Effective mass along ∇x from the ground state's density, in a rectangular lattice with plane group p2gg

In the infinite continuum, H = −∇² + (∇²√ρ)/√ρ has ground state √ρ, where

ρ = 1 − 0.4 C₁ + 0.6 C₂ − 0.4 C₃
C₁ = cos x cos y
C₂ = cos 2y
C₃ = sin x sin 2y

The coordinates are the phases of the reciprocal basis vectors, in which ∇² = ∂x² + 0.5∂y². For small k along ∇x the lowest band is φ|k|². Bound φ = m/m*, which is also a mean-field condensate's superfluid fraction at this density.

Bounds are rounded outwards (lower ones down, upper ones up). Percentages come from the printed numbers.

For periodic u, the state √ρ exp(iκ(x + u)) has energy κ²J, where J = ⟨ρ|∇(x + u)|²⟩ is a mean over the cell. The best u is exact to order κ², so φ = min J. Subdividing the cell proves 0.24 ≤ ρ ≤ 2.01, so φ ≥ 0.24. By Cauchy–Schwarz, any conserved current also gives a lower bound. A uniform one gives φ ≥ 1/⟨1/ρ⟩ ≥ 0.71, and straight streamlines (Leggett) the mean of each line's harmonic mean, φ ≥ 0.91. At fixed x, ρ averages to 1, so no u(x) improves on φ ≤ 1.

Any u has a residual r = ∇·ρ∇(x + u), and correcting it would lower J by exactly ⟨r (−∇·ρ∇)⁻¹ r⟩. Replacing ρ there by its extremes puts the minimum between J − R/0.24 and J − R/2.01, where R = ⟨r (−∇²)⁻¹ r⟩. These eleven waves are needed, with −∇²f = tf:

wave | t | mean square
f₁ = sin x cos y | 1.5 | 1/4
f₂ = cos x sin 2y | 3 | 1/4
f₃ = sin y | 0.5 | 1/2
f₄ = sin 2x | 4 | 1/2
f₅ = cos 2x sin y | 4.5 | 1/4
f₆ = sin 3y | 4.5 | 1/2
f₇ = sin x cos 3y | 5.5 | 1/4
f₈ = sin 2x cos 2y | 6 | 1/4
f₉ = cos 2x sin 3y | 8.5 | 1/4
f₁₀ = cos x sin 4y | 9 | 1/4
f₁₁ = sin 2x cos 4y | 12 | 1/4

∇x·∇C₁ = −f₁, ∇x·∇C₂ = 0 and ∇x·∇C₃ = f₂. So u = 0 has r = 0.4 f₁ − 0.4 f₂ and R = 0.4²×(1/4)/1.5 + 0.4²×(1/4)/3 ≈ 0.04000, giving 0.833 ≤ φ ≤ 0.981, which gains nothing from below. Next vary u in f₁ and f₂.

−∇·(C₁∇f₁) = (1/2) f₄ + (3/4) f₈
−∇·(C₂∇f₁) = (1/4) f₁ + (5/4) f₇
−∇·(C₃∇f₁) = −(1/8) f₃ − (3/8) f₅ + (3/8) f₆ − (7/8) f₉
−∇·(C₁∇f₂) = (1/4) f₃ + (3/4) f₅ + (3/4) f₆ + (5/4) f₉
−∇·(C₂∇f₂) = (5/2) f₁₀
−∇·(C₃∇f₂) = (1/2) f₄ − (3/2) f₁₁

With coefficients c₁ and c₂, J = 1 − 0.2 c₁ + 0.2 c₂ + 0.4125 c₁² + 0.75 c₂². Near its minimum, u = 0.24 f₁ − 0.13 f₂ has J ≈ 0.9624 and
r = 0.004 f₁ − 0.01 f₂ − 0.025 f₃ + 0.022 f₄ − 0.075 f₅ − 0.003 f₆ − 0.18 f₇ + 0.072 f₈ − 0.149 f₉ + 0.195 f₁₀ + 0.078 f₁₁.
Then R ≈ 0.004535 (its largest parts being 32% from f₇, 23% from f₁₀ and 14% from f₉), so 0.943 ≤ φ ≤ 0.961. The best u has the symmetry of ∇x·∇ρ, and all such waves up to a cutoff give:

symmetrized waves in u | J ≤ | φ ≥ | φ ≤ | width/(1 − φ) | time
3 with t ≤ 3 | 0.962 | 0.945 | 0.960 | 35% | 0.6 ms
7 with t ≤ 5.5 | 0.9598 | 0.9514 | 0.9588 | 17% | 0.4 ms
16 with t ≤ 13.5 | 0.9577 | 0.9561 | 0.9576 | 3.5% | 0.5 ms
36 with t ≤ 33 | 0.957257 | 0.957165 | 0.957246 | 0.19% | 0.6 ms
80 with t ≤ 72 | 0.9572291 | 0.9572271 | 0.9572289 | 0.0042% | 0.7 ms
177 with t ≤ 160.5 | 0.95722844 | 0.95722842 | 0.95722844 | 4.7×10⁻⁵% | 6 ms

So 1.04468270 ≤ m*/m ≤ 1.04468274. Second order in ρ − 1 gives 1 − 0.04000, which is provably too high, by about 6.5% of 1 − φ. Along ∇y, φ lies in [0.7473, 0.7474], so that direction is heavier.

Changing the modulation gives:

ρ | second order | certified φ
1 − 0.2 C₁ + 0.3 C₂ − 0.2 C₃ | 0.9900 | [0.9900, 0.9901]
1 + 0.2 C₁ − 0.3 C₂ + 0.2 C₃ | 0.9900 | [0.9892, 0.9893]
1 + 0.6 C₂ − 0.4 C₃ | 0.9867 | [0.9849, 0.9850]
1 − 0.4 C₁ − 0.4 C₃ | 0.9600 | [0.9574, 0.9575]
1 − 0.4 C₁ + 0.6 C₂ | 0.9733 | [0.9735, 0.9736]